Making a bootstrap see the offset charge of a loop of three Josephson junctions

Superconducting islands 1 and 2 and the ground, 0, are joined by the junctions 1–0, 1–2 and 2–0. A junction of the default area, 1, has capacitance C and Josephson energy 0.5, in units of e²/2C. H = 4(n − g)ᵀc⁻¹(n − g) + V, where c is the capacitance matrix in units of C, nⱼ = −i ∂/∂φⱼ counts Cooper pairs, with no cut-off, the offset charges are g = (0.2, 0.25), and
  V = −0.5 cos φ₁ − 0.5 cos φ₂ − 0.5 cos(φ₁ − φ₂).
Bound the ground energy E₀.

Bounds, including those on the charging energy, ε and the shift, are rounded outwards (lower ones down, upper ones up). Gaps and percentages come from the printed numbers.

Here c = [2, −1; −1, 2], so the charging energy at g = 0 is (8n₁² + 8n₁n₂ + 8n₂²)/3. With the offsets it is (400n₁² + 400n₁n₂ + 400n₂² − 260n₁ − 280n₂ + 61)/150. With uⱼ = exp(iφⱼ), n − g has the same commutators as n, so squares alone can't prove more than the ground energy at g = 0. But charges are integers, which makes each of these products P nonnegative:
  n₁(n₁ − 1), n₂(n₂ − 1), (n₁ + n₂)(n₁ + n₂ − 1), (n₁ − n₂)(n₁ − n₂ + 1)

Subtracting
  0.1n₂(n₂ − 1) + 1.4(n₁ + n₂)(n₁ + n₂ − 1)
leaves the charging energy (190n₁² − 20n₁n₂ + 175n₂² − 50n₁ − 55n₂ + 61)/150, which is at least 0.353 for all real n. Its offset can only raise the energy, so E₀ ≥ 0.353 + min ε, where ε is the local energy of any exp F under (38n₁² − 4n₁n₂ + 35n₂²)/30 + V. Take
  F = 0.33 cos φ₁ + 0.35 cos φ₂ + 0.13 cos(φ₁ − φ₂)
  ∂₁F = −0.33 sin φ₁ − 0.13 sin(φ₁ − φ₂)
  ∂₂F = −0.35 sin φ₂ + 0.13 sin(φ₁ − φ₂)
  ε = (−97270 − 82870 cos φ₁ − 89320 cos φ₂ + 41382 cos 2φ₁ − 4620 cos(φ₁ + φ₂) − 95180 cos(φ₁ − φ₂) + 42875 cos 2φ₂ + 34320 cos(2φ₁ − φ₂) + 33670 cos(φ₁ − 2φ₂) + 13013 cos(2φ₁ − 2φ₂))/600000
A sum of squares proves ε ≥ −0.48, so E₀ ≥ −0.127. On the charge states (−1, 1), (0, 0), (0, 1), (1, −1), (1, 0),
  H = [2.94, −0.25, −0.25, 0, 0; −0.25, 61/150, −0.25, −0.25, −0.25; −0.25, −0.25, 181/150, 0, −0.25; 0, −0.25, 0, 481/150, −0.25; 0, −0.25, −0.25, −0.25, 1.34],
and the vector (0.12, 1, 0.35, 0.11, 0.32) gives E₀ ≤ 0.183.

Level L imposes ⟨O†O⟩ ≥ 0 on products of up to L of V's exponentials, or up to L − 1 and one charge, and ⟨O†PO⟩ ≥ 0 on products of up to L − 1. The duals are checked exactly. The gap is the distance to the best upper bound, relative to the shift E₀(g) − E₀(0) ≈ 0.307.

L | free moments | lower bound without P | with P | gap | seconds
1 | 20 | −0.31 | −0.12 | 0.86 | 0.02
2 | 98 | −0.1671 | 0.1335 | 0.033 | 0.3
3 | 248 | −0.16362 | 0.14356 | 5.2×10⁻⁴ | 6

A trial state with all |nⱼ| ≤ 15 gives E₀ ≤ 0.14372. At g = 0, the last bound without P and a similar trial state put E₀(0) in [−0.16362, −0.16359], so the shift lies in [0.30715, 0.30734]. At level 2 the heaviest term with P is about 1.2 O†PO, with P = (n₁ + n₂)(n₁ + n₂ − 1) and O ≈ 1 − 0.1u₂⁻¹ − 0.1u₁⁻¹, rounded to tenths and without any smaller terms.

kept at level 2 (selected cases) | lower bound | part of the full gain
no P | −0.1671 | 0%
only ⟨P⟩ ≥ 0 | 0.0376 | 68.1%
only single islands' P | 0.0620 | 76.2%
only P = n₁(n₁ − 1) | −0.1015 | 21.8%
only P = n₂(n₂ − 1) | −0.0653 | 33.9%
only P = (n₁ + n₂)(n₁ + n₂ − 1) | 0.1051 | 90.6%
everything | 0.1335 | 100%

The last optimum without P has ⟨n⟩ = g, and its least ⟨P⟩ is ⟨(n₁ + n₂)(n₁ + n₂ − 1)⟩ = −0.20, which no integer charge allows.

As the first offset varies, with the products P shifted to follow it:

g₁ | E₀, from level 2 and a trial state
0 | [−0.0327, −0.0259]
0.4 | [0.253, 0.265]
0.6 | [0.0832, 0.0922]
0.8 | [−0.0535, −0.0471]